Four strictly correlated electrons in a row of two model atoms

On a continuous line, the density ρ is a sum of normalized peaks, with weights 2.1 for exp(−|x|) and 1.9 for exp(−|x − 3|). Pairs at distance d repel with w = 1/(d + 1). V is the least mean repulsion of any plan, a joint distribution of the four positions with density ρ.

Bounds on the repulsion are rounded outwards (lower ones down, upper ones up), but the terms of a sum to the nearest. Gaps come from the printed numbers.

Let N(x) be the mean number to the left of x. For falling, convex w, Seidl's plan is optimal (Colombo, De Pascale and Di Marino): draw t uniformly from (0, 1), and put the electrons where N(x) = t, t + 1, t + 2 and t + 3. It keeps the count in every interval as steady as whole numbers allow. Here the electrons' territories meet at x = −0.09, 1.33 and 3.00.

To bound its energy, cut t into K equal slices. Since w is convex, a pair's mean repulsion in a slice is at least w at its mean distance (Jensen), and at most the chord of w there, drawn across all distances that the positions' ranges allow (w at the least, if they are unbounded). For K = 5, with the chords from unrounded positions:
t | ranges of the positions | mean positions | repulsion ≥ | ≤
0 to 0.2 | −∞ to −1.70, −0.09 to 0.10, 1.33 to 1.77, 3.00 to 3.23 | −2.70, 0.00, 1.55, 3.11 | 0.2703 + 0.1905 + 0.1468 + 0.3922 + 0.2433 + 0.3906 ≥ 1.633 | 1.847
0.2 to 0.4 | −1.70 to −1.01, 0.10 to 0.32, 1.77 to 2.18, 3.23 to 3.51 | −1.316, 0.204, 1.982, 3.362 | 0.3968 + 0.2327 + 0.1761 + 0.3600 + 0.2405 + 0.4202 ≥ 1.826 | 1.859
0.4 to 0.6 | −1.01 to −0.60, 0.32 to 0.59, 2.18 to 2.51, 3.51 to 3.92 | −0.793, 0.446, 2.354, 3.702 | 0.4466 + 0.2411 + 0.1820 + 0.3439 + 0.2350 + 0.4259 ≥ 1.874 | 1.904
0.6 to 0.8 | −0.60 to −0.32, 0.59 to 0.92, 2.51 to 2.78, 3.92 to 4.61 | −0.45, 0.75, 2.65, 4.23 | 0.4545 + 0.2439 + 0.1761 + 0.3448 + 0.2232 + 0.3876 ≥ 1.830 | 1.863
0.8 to 1 | −0.32 to −0.09, 0.92 to 1.33, 2.78 to 3.00, 4.61 to ∞ | −0.20, 1.12, 2.90, 5.61 | 0.4310 + 0.2439 + 0.1468 + 0.3597 + 0.1821 + 0.2695 ≥ 1.633 | 1.841

Averaging over the slices, with the last upper bound standing for V in gap/V:
K | V ≥ | V ≤ | gap/V | time
1 | 1.72 | 3.60 | 106% | 0.01 s
2 | 1.74 | 2.24 | 28% | 0.01 s
5 | 1.7592 | 1.8628 | 5.9% | 0.02 s
20 | 1.7669 | 1.7791 | 0.69% | 0.06 s
100 | 1.76810 | 1.76939 | 0.073% | 0.3 s
500 | 1.768222 | 1.768383 | 0.0091% | 2 s

The dual certificate is the Kantorovich potential u, whose slope at x is the leftward force from the other electrons when one is at x. With u(−∞) = 0, uncertified and from unrounded positions:
x | ρ | N(x) | the others | u′ | u
−4 | 0.020 | 0.020 | −0.1, 1.4, 3.0 | 0.08 | 0.49
−3 | 0.055 | 0.055 | 0.0, 1.4, 3.1 | 0.12 | 0.58
−2 | 0.15 | 0.149 | 0.0, 1.7, 3.2 | 0.18 | 0.73
−1 | 0.40 | 0.404 | 0.3, 2.2, 3.5 | 0.28 | 0.96
0 | 1.1 | 1.097 | −2.4, 1.5, 3.1 | 0.13 | 1.23
1 | 0.51 | 1.842 | −0.3, 2.8, 4.8 | −0.03 | 1.23
2 | 0.49 | 2.307 | −1.3, 0.2, 3.4 | −0.01 | 1.20
3 | 1.0 | 2.998 | −0.1, 1.3, 9.1 | −0.18 | 1.17
4 | 0.37 | 3.631 | −0.6, 0.6, 2.6 | −0.25 | 0.91
5 | 0.14 | 3.864 | −0.2, 1.0, 2.9 | −0.17 | 0.70
6 | 0.050 | 3.950 | −0.1, 1.2, 3.0 | −0.11 | 0.57
7 | 0.018 | 3.982 | −0.1, 1.3, 3.0 | −0.08 | 0.47

Moving the peaks, with their shapes fixed (K = 200):
centres | V ≥ | V ≤
0, 1.5 | 2.17949 | 2.18007
0, 2.25 | 1.96253 | 1.96308
0, 4.5 | 1.48335 | 1.48382
0, 6 | 1.30722 | 1.30766